Raising a lower bound with T1 and T2 operators, a few at a time: 3 electrons in 4 orbitals of BSe at 4.20 Å

BSe, with its nuclei 4.20 Å apart along z. We keep 3 electrons in 4 localized ROHF/def2-TZVP orbitals of the doublet, and freeze the other 36. Filled in the mean field: 1 = s(B). Half filled: 2 = pz(B). Empty: 3 = pz(Se), 4 = px(B).

Let a_p and b_p remove an up and a down electron from orbital p, and E_pq = a_p†a_q + b_p†b_q. Then H = Σ h_pq E_pq + ½ Σ (pq|rs) (E_pq E_rs − δ_qr E_ps) is defined by these rounded integrals, with h_pq = h_qp and (pq|rs) = (qp|rs) = (rs|pq). Any others are set to zero. That can drop small repulsion integrals, apart from their mean field, which we add to h. With that and the rounding, this H is only a model of the active space. Energies are in millihartree.
h11 = −1358, h22 = −1094, h33 = −471, h44 = −1127, h12 = 5, h13 = −26, h23 = −81
(11|11) = 461, (11|22) = 431, (11|33) = 141, (11|44) = 453, (22|22) = 434, (22|33) = 150, (22|44) = 409, (33|33) = 415, (33|44) = 137, (44|44) = 480
(12|12) = 91, (13|13) = 3, (14|14) = 95, (23|23) = 13, (24|24) = 23
(11|13) = 14, (11|23) = 48, (22|12) = −5, (22|13) = 11, (22|23) = 46, (33|12) = 22, (33|13) = −5, (33|23) = −35, (44|12) = −4, (44|13) = 14, (44|23) = 45
(12|13) = 14, (12|23) = −2, (13|23) = 3, (14|24) = −2, (14|34) = 4, (24|34) = 4

E₀ is the lowest energy of this finite-basis H for 3 electrons with total spin 1/2. ⟨H⟩ is linear in the moments γ_pq = ⟨E_pq⟩ and Γ(pq|rs) = ⟨E_pq E_rs⟩ − δ_qr γ_ps, the spin-free one- and two-electron reduced density matrices (RDMs). As H is real, we can take the state to be real, with γ_pq = γ_qp and Γ(pq|rs) = Γ(rs|pq) = Γ(qp|sr). Minimizing ⟨H⟩ over all values of the moments that meet a chosen set of necessary conditions is a semidefinite program, and gives a lower bound (the variational 2-RDM method, or bootstrap).

Our operators are the excitations E_pq, the triplet excitations M_pq = √6 b_p†a_q, the singlet pairs S_pq = b_q a_p + b_p a_q, the triplet pairs T_pq = √6 a_q a_p, the hole pairs S† and T†, and c_p = √2 a_p and c†. The square roots only clear fractions. Averaging a state over all directions of its spin leaves γ and Γ unchanged, so we always do so, for trial states too. Then γ and Γ determine the averages of our operators' products, through ⟨a_p†a_q⟩ = γ_pq/2, ⟨a_p†b_r†b_s a_q⟩ = [2Γ(pq|rs) + Γ(ps|rq)]/6 and ⟨a_p†a_r†a_s a_q⟩ = [Γ(pq|rs) − Γ(ps|rq)]/6, and the same with a and b exchanged.

The N-representability conditions that we impose are:
- Sum rules, two for the number of electrons and one for the total spin: Σ γ_pp = 3, Σ_r Γ(pq|rr) = 2γ_pq and Σ Γ(pq|qp) = 0.
- The square O†O has ⟨O†O⟩ ≥ 0 for every real combination O of the operators in a chosen basis, so that their moment matrix ⟨A†B⟩ is positive semidefinite. It has a block for each type of operator, and the constant 1 counts as type E. Complete blocks give the P (S, T), Q (S†, T†) and G (E, M) conditions.

For a cubic operator O, the three-body terms cancel in the anticommutator {O†, O} = O†O + OO†, which we take as its square. So ⟨{O†, O}⟩ ≥ 0 is one more condition on the same moments (Erdahl). Cubic operators in the basis get blocks of their own, with entries ⟨{A†, B}⟩. The blocks Ec and Ma hold the products E_pq c_r (spin 1/2) and M_pq a_r (spin 3/2), and if complete they give the T2 condition. Sc and Ta hold S_pq c_r (spin 1/2) and T_pq a_r (spin 3/2), and give T1. Not all are independent, as S_pq c_r + S_qr c_p + S_rp c_q = 0.

This H is small enough to diagonalize, so we do that first. To make a trial state, we take the main kets of the exact lowest state, and optimize and round their amplitudes. This trial state, which we don't normalize, gives an upper bound. In its kets, pq creates the singlet pair a_p†b_q† + a_q†b_p†, pp creates a_p†b_p†, and a lone p creates a_p†.
ψ = 200|11 2⟩ − 36|44 2⟩ + 5|22 3⟩ − 4|11 3⟩ − 2|44 1⟩ − |33 2⟩
Its energy is U ≈ −2595.628, and its correlation energy, counted from its first ket, is 17.6. The orbitals hold 1.94, 1.00, 0.00 and 0.06 electrons. By the gap we mean U minus the lower bound, and by a gain or loss a rise or fall of the lower bound. We also use E₀ to judge our progress and decide when to stop.

We start with every linear and quadratic operator in the basis. The bound is then −2598.193.

At each step we look for single operators or small groups that would rule out the current minimizer, and shortlist them, mainly by cheap estimates that use ψ. We try each candidate by solving again, and keep the one that raises the bound most per operator. Those that we show or work through are picked afterwards: the winner, and a sample that favours large gains and violations. Choices are made before rounding, and ties or very near ties are broken arbitrarily. Gains, losses and computed bounds follow from the rounded gaps, so a very small gain or loss shows as zero. Moments, matrix entries, weights and other diagnostics are each rounded from unrounded values, so they can disagree in the last digits, or show as zero when small. Numbers are computed in floating point unless they are called proved. Proved bounds are rounded outwards, and the windows between them come from the printed numbers, as do percentages. By the minimizer we mean the optimal moments, taken near their analytic centre if they aren't unique.

If a square averages to −v at the minimizer, forcing it up to zero should raise the bound by about kv²/2, where k is its stiffness. A new operator often gains more than that, since it allows other squares too. One extra solve gives the stiffness of every square: 1/k = gᵀ(∇²Φ)⁻¹g, where g is the gradient of that average with respect to the independent moments, and Φ = −μ Σ log det is the interior-point solver's barrier, summed over the blocks and scalar inequalities, at the central path's point with μ = gap/200.

Step 1. The gap is 2.565. We try 22 candidates, and show 9.
(a) The minimizer has Γ(11|22) = 1.86 (1.94 in ψ) and γ44 = 0.11 (0.06 in ψ). For A = S12c4,
⟨{A†, A}⟩ = 4 − 2γ11 − 2γ22 − 2γ44 + 2Γ(11|22) + Γ(11|44) + 2Γ(12|21) + Γ(22|44) = −0.08
So O = A has ⟨{O†, O}⟩ = −0.080, against less than 0.0001 in ψ.
Adding S12c4 would give the enlarged matrix the lowest eigenvalue −0.080, whose eigenvector's square has stiffness 300, which suggests a gain of 1.0. It gains 2.082.
(b) The minimizer has Γ(11|22) = 1.86 (1.94 in ψ) and γ44 = 0.11 (0.06 in ψ). For A = S12c4 and B = S14c2,
⟨{A†, A}⟩ = 4 − 2γ11 − 2γ22 − 2γ44 + 2Γ(11|22) + Γ(11|44) + 2Γ(12|21) + Γ(22|44) = −0.08
⟨{A†, B}⟩ = −2 + γ11 + γ22 + γ44 − Γ(11|22) − Γ(11|44) − Γ(12|21) − Γ(14|41) + Γ(24|42) = 0.08, ⟨{B†, B}⟩ = 4 − 2γ11 − 2γ22 − 2γ44 + Γ(11|22) + 2Γ(11|44) + 2Γ(14|41) + Γ(22|44) = 0.00
So O = A − 0.6B has ⟨{O†, O}⟩ = −0.18, against less than 0.001 in ψ.
Adding S12c4 and S14c2 would give eigenvalue −0.13 and stiffness 340, so we expect 2.9, except that a gain can't exceed the gap. They gain 2.142, and separately they gain 2.082 and 0.032.
(c) The minimizer has Γ(11|22) = 1.86 (1.94 in ψ), γ11 = 1.916 (1.936 in ψ), Γ(11|11) = 1.914 and Γ(12|21) = −0.973. For O = E12c1 + 0.5 E11c2,
⟨{O†, O}⟩ = [2γ11 − Γ(11|11) + Γ(11|22) + 2Γ(12|21)] + 0.25[2γ11 + 2Γ(11|11)] − [γ11 + Γ(11|11)] = 1.832 + 1.915 − 3.830 = −0.083, against 0.0001 in ψ.
Adding E11c2 and E12c1 would give eigenvalue −0.064 and stiffness 2200, so we expect 4.5, except that a gain can't exceed the gap. They gain 2.212, though neither helps alone.
Gains from other candidates: E21c4 → 0.017; M32a3 and M42a4 → 0.001; M42a4 and M43a4 → 0.000; S13c4 and S14c2 → 0.089; S13c4 and S14c3 → 0.024; S14c2 and S24c1 → 2.142.
We keep S12c4, which takes three electrons from s(B), pz(B) and px(B).

The dual solution is a certificate: it writes ⟨H⟩ as the bound plus nonnegative terms, such as weighted squares. A term's slack is its value in ψ, so the slacks add up to the gap and show where the bound, or ψ, falls short. In a tight certificate, an operator's square can therefore have a large weight only if the operator nearly annihilates ψ. A certificate's split into squares isn't unique, so squares that we quote in different places can come from different splits.

Step 2. The gap is 0.483. We try 23 candidates, and show 11.
Slack in each block or other part of the certificate, leaving out any that rounds to zero: E 0.044, M 0.117, S 0.177, S† 0.095, T 0.048, Sc 0.002.
(a) The minimizer has γ44 = 0.13 (0.06 in ψ) and Γ(11|22) = 1.79 (1.94 in ψ). For A = S14c3 and B = S12c4,
⟨{A†, A}⟩ = 4 − 2γ11 − 2γ33 − 2γ44 + Γ(11|33) + 2Γ(11|44) + 2Γ(14|41) + Γ(33|44) = −0.004
⟨{A†, B}⟩ = γ23 − Γ(11|23) − Γ(12|31) + Γ(24|43) = −0.016, ⟨{B†, B}⟩ = 4 − 2γ11 − 2γ22 − 2γ44 + 2Γ(11|22) + Γ(11|44) + 2Γ(12|21) + Γ(22|44) = 0
So O = A + 0.9B has ⟨{O†, O}⟩ = −0.033, against 0.0015 in ψ.
Adding S14c3 would give eigenvalue −0.018 and stiffness 1600, so we expect 0.26. It gains 0.162.
(b) The minimizer has γ44 = 0.13 (0.06 in ψ). For A = S44c1 and B = S23c1,
⟨{A†, A}⟩ = 8 − 4γ11 − 8γ44 + 4Γ(11|44) + 4Γ(44|44) = −0.011
⟨{A†, B}⟩ = 4Γ(24|34) = 0.030, ⟨{B†, B}⟩ = 4 − 2γ11 − 2γ22 − 2γ33 + Γ(11|22) + Γ(11|33) + 2Γ(22|33) + 2Γ(23|32) = 0.07
So O = A − 0.3B has ⟨{O†, O}⟩ = −0.023, against 0.0006 in ψ.
Adding S23c1 and S44c1 would give eigenvalue −0.021 and stiffness 670, so we expect 0.15. They gain 0.064, and separately they gain 0.000 and 0.030.
Gains from other candidates: E11c2 and E12c1 → 0.130; M11a3 and M21a2 → 0.066; S14c2 → 0.060; S14c2, S14c3 and S23c4 → 0.250; S22c1 → 0.002; S22c1 and S44c1 → 0.064; S24c1 → 0.060; S34c1 → 0.147; S44c1 → 0.030.
We keep S14c3, which takes three electrons from s(B), pz(Se) and px(B). Since S14c3 takes an electron from the nearly empty pz(Se), and its adjoint puts an electron into the nearly full s(B), both nearly annihilate ψ, and its square averages to only 0.0012 there. The new certificate has S14c3 in the square of S14c3 + 0.82 S12c4, with weight 10.

Step 3. The gap is 0.321. We try 22 candidates, and show 10.
Terms with most slack, taking at most one from each block: the square of S11† + 0.22 S22† + 0.18 S44† + 0.05 S23† + … with weight 100 has 0.06; the square of T23 + 0.16 T13 + … with weight 22 has 0.05.
The minimizer has Γ(11|22) = 1.903 (1.935 in ψ) and γ44 = 0.078 (0.063 in ψ). For A = S12c4 and B = S34c2,
⟨{A†, A}⟩ = 4 − 2γ11 − 2γ22 − 2γ44 + 2Γ(11|22) + Γ(11|44) + 2Γ(12|21) + Γ(22|44) = 0
⟨{A†, B}⟩ = γ13 − Γ(12|23) − Γ(13|22) − Γ(13|44) − Γ(14|43) = −0.050, ⟨{B†, B}⟩ = 4 − 2γ22 − 2γ33 − 2γ44 + Γ(22|33) + Γ(22|44) + 2Γ(33|44) + 2Γ(34|43) = 1.94
So O = A + 0.03B has ⟨{O†, O}⟩ = −0.0013, against 0.0018 in ψ.
Adding S34c2 would give eigenvalue −0.0013 and stiffness 35000, so we expect 0.030. It gains 0.034.
Other candidates:
add | lowest eigenvector of the enlarged matrix | eigenvalue −v | eigenvector's square in ψ | k | kv²/2 | gain
E11c2, E12c1 | 0.9 E12c1 + 0.4 E11c2 | −0.0017 | 0.00012 | 16000 | 0.023 | 0.026
M11a3 | M11a3 | −0.0012 | 0.00029 | 14000 | 0.010 | 0.010
M11a3, M21a2 | M11a3 + 0.04 M21a2 | −0.0053 | 0.0045 | 2500 | 0.035 | 0.058
M11a3, M21a3 | M11a3 − 0.08 M21a3 | −0.0018 | 0.00008 | 13000 | 0.021 | 0.024
S14c2 | 0.7 S14c2 + 0.7 S12c4 + 0.2 S14c3 | −0.0031 | 0.00005 | 1200 | 0.006 | 0.021
S23c4 | S12c4 − 0.05 S23c4 + … | −0.0057 | 0.0057 | 2100 | 0.034 | 0.078
S23c4, S24c1 | 0.8 S24c1 − 0.7 S12c4 − 0.06 S14c3 + 0.06 S23c4 | −0.013 | 0.0062 | 170 | 0.014 | 0.088
S24c1 | 0.9 S24c1 − 0.4 S12c4 − 0.1 S14c3 | −0.0072 | 0.00007 | 180 | 0.005 | 0.021
T13a4 | T13a4 | −0.00044 | 0.0018 | 2000 | <0.001 | 0.000
We keep S23c4, which takes three electrons from pz(B), pz(Se) and px(B). The new certificate has S23c4 in the square of S12c4 + 0.22 S14c3 − 0.02 S23c4, with weight 33, and its cross terms with S23c4 supply −2.7 of the coefficient −4 of Γ(12|23) in ⟨H⟩.

Step 4. The gap is 0.243. We try 22 candidates, and show 7.
Slack by part: E 0.004, M 0.057, S 0.038, S† 0.056, T 0.036, Sc 0.052.
(a) The minimizer has Γ(14|41) = −0.006 (0.000 in ψ; coefficient 95 in ⟨H⟩). For A = E14c1 and B = E11c4,
⟨{A†, A}⟩ = 2γ11 − Γ(11|11) + Γ(11|44) + 2Γ(14|41) = 1.9320
⟨{A†, B}⟩ = −γ11 − Γ(11|11) = −3.8663, ⟨{B†, B}⟩ = 2γ11 + 2Γ(11|11) = 7.7326
So O = A + 0.5B has ⟨{O†, O}⟩ = −0.0012, against 0.00015 in ψ.
Adding E11c4 and E14c1 would give eigenvalue −0.00094 and stiffness 17000, so we expect 0.008. They gain 0.014, though neither helps alone.
(b) The minimizer has γ44 = 0.070 (0.063 in ψ) and Γ(11|22) = 1.920 (1.935 in ψ). For A = S14c2 and B = S12c4,
⟨{A†, A}⟩ = 4 − 2γ11 − 2γ22 − 2γ44 + Γ(11|22) + 2Γ(11|44) + 2Γ(14|41) + Γ(22|44) = 0.0001
⟨{A†, B}⟩ = −2 + γ11 + γ22 + γ44 − Γ(11|22) − Γ(11|44) − Γ(12|21) − Γ(14|41) + Γ(24|42) = −0.0016, ⟨{B†, B}⟩ = 4 − 2γ11 − 2γ22 − 2γ44 + 2Γ(11|22) + Γ(11|44) + 2Γ(12|21) + Γ(22|44) = 0.0008
So O = A + 0.8B has ⟨{O†, O}⟩ = −0.0019, against 0.00004 in ψ.
Adding S14c2 would give eigenvalue −0.0015 and stiffness 1700, so we expect 0.002. It gains 0.010.
Gains from other candidates: E11c4, E14c1 and E24c1 → 0.024; E11c4, E14c1 and E34c1 → 0.015; M11a3 and M21a3 → 0.006; S23c1 and S44c1 → 0.006; S24c1 → 0.010.
We keep S14c2, which takes three electrons from s(B), pz(B) and px(B). Since S14c2 takes an electron from the nearly empty px(B), and its adjoint puts an electron into the nearly full s(B), both nearly annihilate ψ, and its square averages to about 0 there. The new certificate has S14c2 in the square of S14c2 + 0.79 S14c3 + 0.1 S12c4 + …, with weight 14, and its cross terms with S14c2 supply −45 of the coefficient −162 of γ23 in ⟨H⟩.

Step 5. The gap is 0.233. We try 22 candidates, and show 10.
The minimizer has Γ(11|23) = −0.063 (−0.039 in ψ; coefficient 96 in ⟨H⟩) and Γ(11|22) = 1.914 (1.935 in ψ). For A = S12c4, B = S14c3, C = S11c4 and D = S23c4,
⟨{A†, A}⟩ = 4 − 2γ11 − 2γ22 − 2γ44 + 2Γ(11|22) + Γ(11|44) + 2Γ(12|21) + Γ(22|44) = 0.00063
⟨{A†, B}⟩ = γ23 − Γ(11|23) − Γ(12|31) + Γ(24|43) = −0.00011, ⟨{B†, B}⟩ = 4 − 2γ11 − 2γ33 − 2γ44 + Γ(11|33) + 2Γ(11|44) + 2Γ(14|41) + Γ(33|44) = 0.0002
⟨{A†, C}⟩ = −4γ12 + 4Γ(11|12) + 2Γ(12|44) = 0.0010, ⟨{B†, C}⟩ = 2γ13 − 2Γ(11|13) + 2Γ(14|43) = −0.0037, ⟨{C†, C}⟩ = 8 − 8γ11 − 4γ44 + 4Γ(11|11) + 4Γ(11|44) = 0.040
⟨{A†, D}⟩ = −2γ13 + 2Γ(12|23) + 2Γ(13|22) + Γ(13|44) = 0.035, ⟨{B†, D}⟩ = γ12 − Γ(12|33) − Γ(12|44) − Γ(13|32) − Γ(14|42) = −0.004, ⟨{C†, D}⟩ = 4Γ(12|13) = −0.133, ⟨{D†, D}⟩ = 4 − 2γ22 − 2γ33 − 2γ44 + 2Γ(22|33) + Γ(22|44) + 2Γ(23|32) + Γ(33|44) = 1.94
So O = A − 0.9B − 0.2C − 0.04D has ⟨{O†, O}⟩ = −0.0013, against 0.0026 in ψ.
Adding S11c4 would give eigenvalue −0.00087 and stiffness 1600, so we expect 0.001. It gains 0.004.
Other candidates:
add | eigenvector | −v | in ψ | k | kv²/2 | gain
E11c2, E12c1 | 0.9 E12c1 + 0.4 E11c2 | −0.00072 | 0.00012 | 41000 | 0.011 | 0.013
E11c4, E14c1 | 0.9 E14c1 + 0.4 E11c4 | −0.0010 | 0.00012 | 45000 | 0.023 | 0.029
E11c4, E14c1, E34c1 | 0.9 E14c1 + 0.4 E11c4 + 0.1 E34c1 | −0.0013 | 0.00013 | 17000 | 0.014 | 0.031
M11a3, M21a2 | M11a3 + 0.015 M21a2 | −0.00079 | 0.00094 | 17000 | 0.005 | 0.006
M11a3, M43a4 | M11a3 + 0.06 M43a4 | −0.00023 | 0.00029 | 24000 | 0.001 | 0.001
S22c4 | S14c2 + 0.2 S14c3 + 0.1 S22c4 + 0.1 S12c4 + … | −0.00045 | 0.000025 | 9800 | 0.001 | 0.004
S23c1, S44c1 | S44c1 − 0.3 S23c1 | −0.0050 | 0.00062 | 3100 | 0.039 | 0.044
S24c3 | 0.9 S14c2 + 0.5 S14c3 − 0.09 S12c4 − 0.014 S24c3 + … | −0.00029 | 0.00059 | 120000 | 0.005 | 0.005
S34c2 | 0.9 S14c2 + 0.5 S14c3 − 0.09 S12c4 + 0.014 S34c2 + … | −0.00029 | 0.00059 | 120000 | 0.005 | 0.005
We keep S23c1 and S44c1.

Step 6. The gap is 0.189. We try 23 candidates, and show 7.
Terms with most slack: the square of S11† + 0.21 S22† + 0.18 S44† + 0.04 S23† + … with weight 104 has 0.045; the square of S33 − 0.65 S23 − 0.6 S22 − 0.19 S44 + … with weight 22 has 0.031.
The minimizer has γ44 = 0.067 (0.063 in ψ) and Γ(11|22) = 1.927 (1.935 in ψ). For A = S14c2 and B = S24c3,
⟨{A†, A}⟩ = 4 − 2γ11 − 2γ22 − 2γ44 + Γ(11|22) + 2Γ(11|44) + 2Γ(14|41) + Γ(22|44) = 0.00010
⟨{A†, B}⟩ = γ13 + Γ(12|23) − Γ(13|44) − Γ(14|43) = 0.023, ⟨{B†, B}⟩ = 4 − 2γ22 − 2γ33 − 2γ44 + Γ(22|33) + 2Γ(22|44) + 2Γ(24|42) + Γ(33|44) = 1.93
So O = A − 0.01B has ⟨{O†, O}⟩ = −0.00017, against 0.00024 in ψ.
Adding S24c3 would give eigenvalue −0.00021 and stiffness 170000, so we expect 0.004. It gains 0.004.
Other candidates:
add | eigenvector | −v | in ψ | k | kv²/2 | gain
E11c4, E14c1 | 0.9 E14c1 + 0.4 E11c4 | −0.00045 | 0.00012 | 67000 | 0.007 | 0.009
M13a4, M21a4, M23a4, M41a2, M41a3 | M41a3 + 0.2 M13a4 − 0.1 M21a4 + 0.024 M41a2 + … | −0.00077 | 0.00020 | 5300 | 0.002 | 0.002
S11c2 | S44c1 − 0.3 S23c1 + 0.005 S11c2 | −0.00010 | 0.00029 | 80000 | <0.001 | 0.001
S11c2, S11c3, S22c3, S33c2, S44c3 | S11c3 + 0.2 S22c3 + 0.2 S44c3 − 0.1 S44c1 + … | −0.0039 | 0.00043 | 2900 | 0.022 | 0.038
S22c4 | 0.8 S12c4 − 0.5 S22c4 − 0.4 S14c2 + … | −0.0041 | 0.00008 | 59 | <0.001 | 0.002
S34c2 | 0.9 S14c2 + 0.3 S14c3 − 0.04 S12c4 + 0.012 S34c2 + … | −0.00021 | 0.00032 | 170000 | 0.004 | 0.004
We keep S11c2, S11c3, S22c3, S33c2 and S44c3. To see why S11c3 and S44c3 go together, note that (S11c3)†|44 2⟩ = (S44c3)†|11 2⟩. These kets have amplitudes −36 and 200 in ψ, so they cancel in the adjoint of S11c3 + 0.18 S44c3. Its square averages to 0.0041 in ψ, against 0.25 for S11c3 alone. The new certificate has S44c3 in the square of S11c3 + 0.25 S22c3 − 0.22 S44c1 + 0.18 S44c3 + …, with weight 14, and its cross terms with S44c3 supply 21 of the coefficient 95 of Γ(14|14) in ⟨H⟩.

With 11 operators added, the bound is −2595.779 and the gap is 0.151. We stop here, because little is left to gain in this way.

To judge what completing one block would gain, we can add up kv²/2 over the negative eigenvectors that it would have at the last minimizer:
block | lowest eigenvalue | Σ kv²/2 | gain
Ec | −0.0018 | 0.023 | 0.097
Ma | −0.00090 | 0.005 | 0.013
Sc | −0.0024 | 0.006 | 0.041
Ta | 0.0012 | 0 | 0.000
Completing every cubic block would leave a gap of 0.052.

To see which of the first 5 choices still matter, we take each out of the final basis in turn:
operators | gain when added | loss if removed now
S12c4 | 2.082 | 2.349
S14c3 | 0.162 | 0.027
S23c4 | 0.078 | 0.025
S14c2 | 0.010 | 0.042
S23c1, S44c1 | 0.044 | 0.067

Call an orbital full if it holds over 1.5 electrons in ψ, empty if under 0.5, and otherwise half-full. This is what the bound loses when a whole class of operators is taken out of the basis, leaving aside the constant and any linear operators:
block | takes electrons from | puts them into | operators | loss
Sc | full, full, half-full | – | 1 | 0.020
Sc | empty, full, full | – | 1 | 0.034
Sc | empty, full, half-full | – | 3 | 2.392
Sc | empty, empty, full | – | 2 | 0.149
Sc | empty, half-full, half-full | – | 1 | 0.024
Sc | empty, empty, half-full | – | 2 | 0.050
Sc | empty, empty, empty | – | 1 | 0.034

A cheaper search takes the candidate with the highest score per operator at each step, without trying the others. Let −v be the lowest eigenvalue that the candidate's block would have at the minimizer, and s the average in ψ of that eigenvector's square. To offset the factors √6, we divide the violations in blocks Ma and Ta by 1.5 before comparing them. From the same start, each score picks up to 11 operators, and stops sooner if it finds no candidate that fits. These are its picks, and the gap after each:
By the violation v: S12c4 → 0.483; S14c3 → 0.321; S24c1 → 0.300; S23c4 → 0.233; S23c1 and S44c1 → 0.189; S22c4 → 0.187; S11c4 → 0.173; S22c1 → 0.171; S44c2 → 0.169; S22c3 → 0.168.
By the relative violation v/(v + s): M42a4 → 2.565; M41a4 → 2.565; M43a4 → 2.564; S12c4 → 0.483; S13c4 → 0.466; S11c4 → 0.461; S22c4 → 0.450; S14c2 → 0.293; M11a3 → 0.272; M21a3 → 0.259; S34c1 → 0.239.
By their product v²/(v + s): S12c4 → 0.483; S14c3 → 0.321; S24c1 → 0.300; S23c4 → 0.233; S23c1 and S44c1 → 0.189; S22c4 → 0.187; S11c4 → 0.173; S22c1 → 0.171; E11c4 and E14c1 → 0.155.
By the estimate kv²/2, capped at gap × v/(v + s): S12c4 and S14c2 → 0.423; S14c3 → 0.300; S24c3 → 0.251; S23c1 and S44c1 → 0.208; S34c2 → 0.185; E11c4 and E14c1 → 0.180; S22c1 → 0.172; S22c4 → 0.165.
The search above, which also tried larger groups, left 0.151 after 11 operators.

The sum-of-squares certificate for the conditions that we chose, rounded to rational numbers and verified in exact arithmetic, proves E₀ ≥ −2595.780. These are some of its main squares:
weight | operator | slack
75 | S11† + 0.2 S22† + 0.18 S44† + 0.04 S23† + … | 0.028
31 | E14 + 0.18 E41 + 0.13 E43 − 0.05 E24 + … | 0.003
11 | S44 + 0.82 S23 − 0.59 S13 + 0.2 S11 + … | 0.004
21 | S14c2 + 0.56 S14c3 + … | 0.005
15 | S44c1 − 0.29 S23c1 − 0.22 S11c3 − 0.08 S22c3 + … | 0.007
13 | S11c3 + 0.24 S22c3 + 0.18 S44c3 + … | 0.008
Note that S44|44 2⟩ = S11|11 2⟩. These kets have amplitudes −36 and 200 in ψ, so they cancel in S44 + 0.18 S11. Its square averages to 0.0004 in ψ, against 0.13 for S44 alone.

With the trial state, we have proved −2595.780 ≤ E₀ ≤ −2595.627, a window of 0.153, or 0.87% of ψ's correlation energy. Our earlier diagonalization gave E₀ ≈ −2595.674, so the lower bound is off by 0.106 and the upper by 0.047.